O(4) quantum rotors on the square–octagon lattice

Each site of the infinite square–octagon lattice (the 4.8.8 tiling, whose squares are joined by link bonds) has a unit vector n with 4 components, whose squared angular momentum L² has levels l(l + 2). A site has 2 square bonds and 1 link bond.
H = ½ Σ L_i² − 3 Σ_square n_i·n_j − (3/2) Σ_link n_i·n_j.
Bound the ground-state energy per site, e.

Bounds are rounded outwards (lower ones down, upper ones up). Gaps come from the printed bounds.

Write the coupling as −(15/4)n·γn, where the matrix γ has 0.4 on square bonds and 0.2 on link bonds. Then −1 ≤ γ ≤ 1, and dropping L² gives e ≥ −15/4. Next give each bond the share |γ_ij| of its ends' kinetic energy. Its ground state is rotation invariant, and there it is |γ_ij| times the pendulum L² − (15/2) cos θ, with cos θ = n_i·n_j, which is tridiagonal on the zonal harmonics C_l, since cos θ C_l = ((l + 2)C_(l+1) + l C_(l−1))/(2l + 2). Its off-diagonal entries are negative, so putting any positive numbers in place of the C_l bounds it by the least ratio of a row's value to its C_l. Successive ratios C_l/C_(l−1) = 0.404, 0.245, 0.162, 0.134, 1, 1, … give at least −3.03. The shares add up to ½ per site, so e ≥ −1.515.

Completing a square gives L_i² ≥ div F_i − F_i² for any tangent field F_i. For a matrix B = b(γ), let F_i be the part of (Bn)_i tangent to the sphere, and s = n_i·(Bn)_i. Then L_i² ≥ 3(B_ii − s) + s² − (Bn)_i², and s² − 3s ≥ −9/4. What is left of H is a quadratic form in unit vectors, which its extreme eigenvalue bounds, so
e ≥ (3/2) tr b − 9/8 − ½ max(b² + (15/2)γ),
with the trace taken per site and the maximum over −1 ≤ γ ≤ 1. Closed walks, with steps u = 0.4 and v = 0.2, give tr γ² = 2u² + v² = 0.36, tr γ⁴ = 8u⁴ + 8u²v² + v⁴ = 0.2576 and tr γ⁶ = 32u⁶ + 60u⁴v² + 18u²v⁴ + v⁶ = 0.197184, while tr γ = tr γ³ = tr γ⁵ = 0.
b = 2.45 − 1.53γ has tr b = 2.45 and b² + (15/2)γ = 6.0025 + 0.003γ + 2.3409γ² ≤ 8.347, so e ≥ −1.624.
b = 2.76 − 1.57γ − 0.59γ² has tr b = 2.5476 and b² + (15/2)γ = 7.6176 − 1.1664γ − 0.7919γ² + 1.8526γ³ + 0.3481γ⁴ ≤ 7.86, so e ≥ −1.234.
b = 2.78 − 1.35γ − 0.59γ² − 0.36γ³ has tr b = 2.5676 and b² + (15/2)γ = 7.7284 − 0.006γ − 1.4579γ² − 0.4086γ³ + 1.3201γ⁴ + 0.4248γ⁵ + 0.1296γ⁶ ≤ 7.731, so e ≥ −1.140.
The spherical model's b = √(7.5 − (15/2)γ) has tr b ≥ 2.5587 by Gauss quadrature, so e ≥ −1.037, which is the spin-wave energy less 9/8.

From above, independent rotors with |ψ|² = exp(κ cos θ) have ⟨cos θ⟩ = m(κ) = I₂(κ)/I₁(κ) and energy (3/8)κm − (15/4)m². At κ = 4, m = 0.6580 and e ≤ −0.636. The bound from a Jastrow state, |ψ|² = exp(−0.46 × potential energy), is only −0.542. Let |ψ|² be the distribution of the directions of Gaussian vectors, each component with covariance R = (15/2 + 0.051 − (15/2)γ)^(−1/2), plus 0.034 in every entry. Their correlation ρ ≥ 0.4108 and 0.2710 across bonds gives ⟨n_i·n_j⟩ = (9π/32)ρ ₂F₁(½, ½; 3; ρ²) ≥ 0.3683 and 0.2409. The kinetic energy is ⅛ of the Fisher information under rotations, which forgetting the lengths can't raise. So it is at most (3/2)(R_ii (R⁻¹)_ii − 1) ≤ 0.6234, and e ≤ 0.6234 − 3 × 0.3683 − 3/4 × 0.2409 ≤ −0.662.

The table collects the lower bounds, by the degree of b. Gaps to −0.662 are relative to the best trial state's |e|, 0.662.
method | e ≥ | gap | seconds
single bonds | −1.515 | 129% | –
degree 1 | −1.624 | 145% | 0.005
degree 2 | −1.234 | 86% | 0.008
degree 3 | −1.140 | 72% | 0.01
degree 5 | −1.089 | 65% | 0.02
degree 8 | −1.050 | 59% | 0.08
square root | −1.037 | 57% | 0.1
So −1.037 ≤ e ≤ −0.662. Second-order perturbation theory gives −(9 + 1/2 × 9/4)/12 ≈ −0.844, which isn't excluded. Spin waves give −15/4 + 3/2 × 2.559 ≈ 0.09, above a trial state.

With the coupling scaled, and the better lower bound's gap relative to the size of the upper bound:
factor | e ≥ (bonds) | e ≥ (square root) | e ≤ | state | gap
1/8 | −0.0362 | −0.0177 | −0.0129 | Jastrow | 37%
1/4 | −0.1388 | −0.0710 | −0.0497 | Jastrow | 43%
1/2 | −0.492 | −0.283 | −0.175 | Jastrow | 62%
2 | −4.06 | −3.20 | −2.66 | product | 20%
4 | −9.86 | −8.45 | −7.74 | product | 9.2%
16 | −49.07 | −45.78 | −44.51 | product | 2.9%